O(4) quantum rotors on the simple orthorhombic lattice

Each site of the infinite simple orthorhombic lattice has a unit vector n with 4 components, whose squared angular momentum L² has levels l(l + 2). A site has 2 a-axis bonds, 2 b-axis bonds and 2 c-axis bonds.
H = ½ Σ L_i² − (3/2) Σ_a-axis n_i·n_j − ¾ Σ_b-axis n_i·n_j − (3/8) Σ_c-axis n_i·n_j.
Bound the ground-state energy per site, e.

Bounds are rounded outwards (lower ones down, upper ones up). Gaps come from the printed bounds.

Write the coupling as −(21/8)n·γn, where the matrix γ has 2/7 on a-axis bonds, 1/7 on b-axis bonds and 1/14 on c-axis bonds. Then −1 ≤ γ ≤ 1, and dropping L² gives e ≥ −21/8. Next give each bond the share |γ_ij| of its ends' kinetic energy. Its ground state is rotation invariant, and there it is |γ_ij| times the pendulum L² − (21/4) cos θ, with cos θ = n_i·n_j, which is tridiagonal on the zonal harmonics C_l, since cos θ C_l = ((l + 2)C_(l+1) + l C_(l−1))/(2l + 2). Its off-diagonal entries are negative, so putting any positive numbers in place of the C_l bounds it by the least ratio of a row's value to its C_l. Successive ratios C_l/C_(l−1) = 0.329, 0.188, 0.12, 0.0931, 1, 1, … give at least −1.73. The shares add up to ½ per site, so e ≥ −0.865.

Completing a square gives L_i² ≥ div F_i − F_i² for any tangent field F_i. For a matrix B = b(γ), let F_i be the part of (Bn)_i tangent to the sphere, and s = n_i·(Bn)_i. Then L_i² ≥ 3(B_ii − s) + s² − (Bn)_i², and s² − 3s ≥ −9/4. What is left of H is a quadratic form in unit vectors, which its extreme eigenvalue bounds, so
e ≥ (3/2) tr b − 9/8 − ½ max(b² + (21/4)γ),
with the trace taken per site and the maximum over −1 ≤ γ ≤ 1. Closed walks, with steps u = 2/7, v = 1/7 and w = 1/14, give tr γ² = 2u² + 2v² + 2w² = 3/14 and tr γ⁴ = 6u⁴ + 24u²v² + 24u²w² + 6v⁴ + 24v²w² + 6w⁴ = 261/2744, while tr γ = tr γ³ = 0.
b = 2.17 − 1.21γ has tr b = 2.17 and b² + (21/4)γ = 4.7089 − 0.0014γ + 1.4641γ² ≤ 6.175, so e ≥ −0.958.
b = 2.33 − 1.26γ − 0.57γ² has tr b ≈ 2.20786 and b² + (21/4)γ = 5.4289 − 0.6216γ − 1.0686γ² + 1.4364γ³ + 0.3249γ⁴ ≤ 5.5, so e ≥ −0.564.
b = 2.32 − 1.13γ − 0.51γ² − 0.32γ³ has tr b ≈ 2.21071 and b² + (21/4)γ = 5.3824 + 0.0068γ − 1.0895γ² − 0.3322γ³ + 0.9833γ⁴ + 0.3264γ⁵ + 0.1024γ⁶ ≤ 5.383, so e ≥ −0.501.
The spherical model's b = √(5.25 − (21/4)γ) has tr b ≥ 2.2159 by Gauss quadrature, so e ≥ −0.427, which is the spin-wave energy less 9/8.

From above, independent rotors with |ψ|² = exp(κ cos θ) have ⟨cos θ⟩ = m(κ) = I₂(κ)/I₁(κ) and energy (3/8)κm − (21/8)m². At κ = 2.9, m = 0.5567 and e ≤ −0.208. The bound from a Jastrow state, |ψ|² = exp(−0.51 × potential energy), is only −0.184. Let |ψ|² be the distribution of the directions of Gaussian vectors, each component with covariance R = (21/4 + 0.16 − (21/4)γ)^(−1/2), plus 0.052 in every entry. Their correlation ρ ≥ 0.261239, 0.195509 and 0.152364 across bonds gives ⟨n_i·n_j⟩ = (9π/32)ρ ₂F₁(½, ½; 3; ρ²) ≥ 0.232162, 0.173302 and 0.134886. The kinetic energy is ⅛ of the Fisher information under rotations, which forgetting the lengths can't raise. So it is at most (3/2)(R_ii (R⁻¹)_ii − 1) ≤ 0.315778, and e ≤ 0.315778 − 3/2 × 0.232162 − 3/4 × 0.173302 − 3/8 × 0.134886 ≤ −0.213.

The table collects the lower bounds, by the degree of b. Gaps to −0.213 are relative to the best trial state's |e|, 0.213.
method | e ≥ | gap | seconds
single bonds | −0.865 | 306% | –
degree 1 | −0.958 | 350% | 0.003
degree 2 | −0.564 | 165% | 0.005
degree 3 | −0.501 | 135% | 0.006
degree 5 | −0.447 | 110% | 0.01
degree 8 | −0.431 | 102% | 0.04
square root | −0.427 | 100% | 0.1
So −0.427 ≤ e ≤ −0.213. Second-order perturbation theory gives −(9/4 + 9/16 + 9/64)/12 ≈ −0.246, which isn't excluded. Spin waves give −21/8 + 3/2 × 2.216 ≈ 0.70, above a trial state.
The structure factor S(k) averages to n² = 1 over the zone. For k ≠ 0, reflection positivity caps each component's susceptibility at 1/ε, with ε = (21/4)(1 − γ(k)), and its double commutator with H is 3/4. So S(k) ≤ ½√(12/ε), whose average is at most ½√12 × 0.503. The rest, at least 0.12, must sit at k = 0, which proves long-range order.

With the coupling scaled, and the better lower bound's gap relative to the size of the upper bound:
factor | e ≥ (bonds) | e ≥ (square root) | e ≤ | state | gap
1/8 | −0.01783 | −0.00514 | −0.00381 | Jastrow | 35%
1/4 | −0.0704 | −0.0207 | −0.0149 | Jastrow | 39%
1/2 | −0.2607 | −0.0847 | −0.0554 | Jastrow | 53%
2 | −2.49 | −1.68 | −1.36 | product | 24%
4 | −6.31 | −4.98 | −4.58 | product | 8.7%
16 | −32.97 | −29.83 | −29.19 | product | 2.2%